Be³⁺ in a trap and in an electric field of 0.2, m = 2: finding a lower bound with a short, complete proof

An electron moves at distance r from a nucleus of charge 4 fixed at the origin. A harmonic trap of frequency 0.5 is centred on the origin. An electric field of 0.2 is parallel to z. E is the lowest level with angular momentum 2 about the z axis. In atomic units
  H = −∇²/2 + V, with V = −4/r + z/5 + r²/8.
A large variational calculation gives a computed E, which guides the searches but is not used in the proofs. The task is to prove a lower bound without a basis set, and to find an upper bound.

The configurations are |z| ≤ r. The lowest state is unique and has no nodes beyond those that its symmetry forces, so it is χ times a function of r and z, where χ = (x + iy)². As ∇²χ = 0, ∇²(χf) = χΔf, where Δf = ∇²f + 2∇χ·∇f/χ. Then
  |∇r|² = 1, |∇z|² = 1, ∇r·∇z = z/r, Δr = 6/r, Δz = 0.

The local energy of φ = χ exp(−S) is
  W = Hφ/φ = V + ΔS/2 − |∇S|²/2.
For any state ψ of this form, integration by parts gives ⟨ψ|H − W|ψ⟩ = ∫|∇ψ − ψ∇φ/φ|²/2 ≥ 0, so E ≥ inf W (Barta's inequality). Here S must be finite inside the region. It may have cusps, but no kink across a surface, which would add a delta function to W. To be checked by hand, the proof must be short, so allow at most 15 terms in the numerator of W minus a constant, as one fraction in r and z. Limits are for ε → 0⁺. Proved bounds are rounded outwards.

A beam search adds simple terms to S one at a time, within that limit, with constants sized from the variational calculation. At each step it keeps up to three forms of S, judged by their gap to the computed E and the length of the numerator, and in all it tries about 25. The steps below retrace the start of the winning form, and show in hindsight that all but the last fall short of the final bound. Each new term is compared with others that are picked afterwards, from those that do clearly worse, or from the best few of those that are too long for the search.

Start with S = αr + βz, for which
  W = (3α − 4)/r − α²/2 − β²/2 − αβz/r + z/5 + r²/8.
A search over simple configurations finds a few that bound inf W from above.
  At r = 1.5, z = 1.5 (along +z), W is W₁ = −α²/2 − αβ − β²/2 + 2α − 1001/480.
  At r = 2, z = −2 (along −z), W is W₂ = −α²/2 + αβ − β²/2 + 3α/2 − 19/10.
So inf W ≤ W₁/2 + W₂/2 = −α²/2 − β²/2 + 7α/4 − 1913/960 = −443/960 − (4α − 7)²/32 − β²/2. Whatever the coefficients, that is at most −0.461.

Some candidates for a term γf, with all the coefficients optimized (computed):
  f | terms in the numerator | best γ | inf W
  rz | 8 | 0.022 | −0.476
  ln(5 + r² − z²) | 27 | 0.031 | −0.457
  ln(1 + z²) | 15 | −0.010 | −0.465
  z²/r | 9 | −0.0076 | −0.459
  r² − z² | 8 | 0.082 | −0.454
Another candidate within the limit, ln(3 + r), does better at this step. But the winning form has f = r² − z², for which Δf = 12, so that S = αr + βz + γ(r² − z²).
The winning form has two more terms, z² and rz, which raise inf W to about −0.334 (computed). But no short proof is found beyond this step, so stop here.
This step's optimum has α ≈ 1.46, β ≈ 0.169 and γ ≈ 0.0823. To leave room to round the coefficients, aim for E ≥ −0.46. The best bound proved along the way is E ≥ −0.337, with S = 267r/200 + 17z/100 + 13(r² − z²)/100 + 51z²/400 + rz/40, but its proof is not short enough to check by hand.

Round the coefficients to fractions one at a time, optimizing the rest again. Repeat with larger denominators, and keep the shortest proof found. With S = 7r/5 + z/6 + (r² − z²)/10,
  ∂S/∂r = 7/5 + r/5
  ∂S/∂z = 1/6 − z/5
  ΔS = 42/(5r) + 6/5
Multiply W + 0.46 by D = 1800r, which is positive, one part at a time:
  D(V + 0.46) = −7200 + 828r + 360rz + 225r³
  DΔS/2 = 7560 + 1080r
  D|∇S|²/2 = 36r(7 + r)² + 12z(5 − 6z)(7 + r) + r(5 − 6z)²
    = 1789r + 420z + 504r² − 504z² + 36r³ − 36rz²
  N = D(W + 0.46) = 360 + 119r − 420z − 504r² + 360rz + 504z² + 189r³ + 36rz²
Put r = v + w and z = v − w, with v ≥ 0 and w ≥ 0. Then
  N = 360 − 301v + 539w + 360v² − 2016vw − 360w² + 225v³ + 531v²w + 531vw² + 225w³
Rounding each coefficient down gives N ≥ Q, where
  Q = 360 − 301v + 539w + 360v² − 2020vw − 360w² + 225v³ + 531v²w + 531vw² + 225w³
    Its terms come closest to cancelling near v = 0.78, w = 0.96, so try simple squares, including some that are small there, and choose among them by linear programming:
    = 2(1 − w)²(41 + 190v + 111w) + 17(2 + 3w)(7 − 9v)²/6 + 3(11v + 21w)(2 − 3v)²/4 + 150v(w − v)² + 1/3 + 3w/2 + 2w² + 3v³/4 + 3v²w/4 + vw² + 3w³
In the final forms, every term is a product of squares and of factors that are nonnegative in the allowed ranges, so W ≥ −0.46 everywhere, and E ≥ −0.46.

For an upper bound, try ψ = χP exp(−S), with S = αr and P a polynomial. With the parameters optimized (computed), a constant polynomial gives −0.244.
For one more term in it, eight candidates are tried. The best, and a few of those that do clearly worse, would give:
  r²: −0.273
  r³: −0.267
  rz: −0.264
  rz²: −0.247
  z: −0.269
Keep r².
The other seven are tried for the next term, and are listed in the same way:
  r: −0.273
  z²: −0.273
  r²z: −0.296
  rz²: −0.273
  rz: −0.292
Keep r²z.

Take S = 11r/4 and P = 3 + 5r² − r²z. By the variational principle E ≤ ⟨WP² + |∇P|²/2⟩/⟨P²⟩, where ⟨X⟩ is the mean of X with weight |χ|² exp(−2S). Here
  W = V + ΔS/2 − |∇S|²/2 = 17/(4r) − 121/32 + z/5 + r²/8
  P² = 9 + 30r² − 6r²z + 25r⁴ − 10r⁴z + r⁴z²
  |∇P|²/2 = 50r² − 30r²z + r⁴/2 + 4r²z²
Averaged over directions with weight |χ|², z → 0, z² → r²/7 and z³ → 0. The radial integral has the weight r⁶, with r from 0 to ∞. Every integrand is then a polynomial times an exponential, and ∫rⁿ exp(−kr) = n!/kⁿ⁺¹.
With the exact means, ⟨P²⟩ ≈ 205.7 and ⟨WP² + |∇P|²/2⟩ ≈ −60.71, which proves E ≤ −0.295.

Together, −0.46 ≤ E ≤ −0.295, a window of 0.165.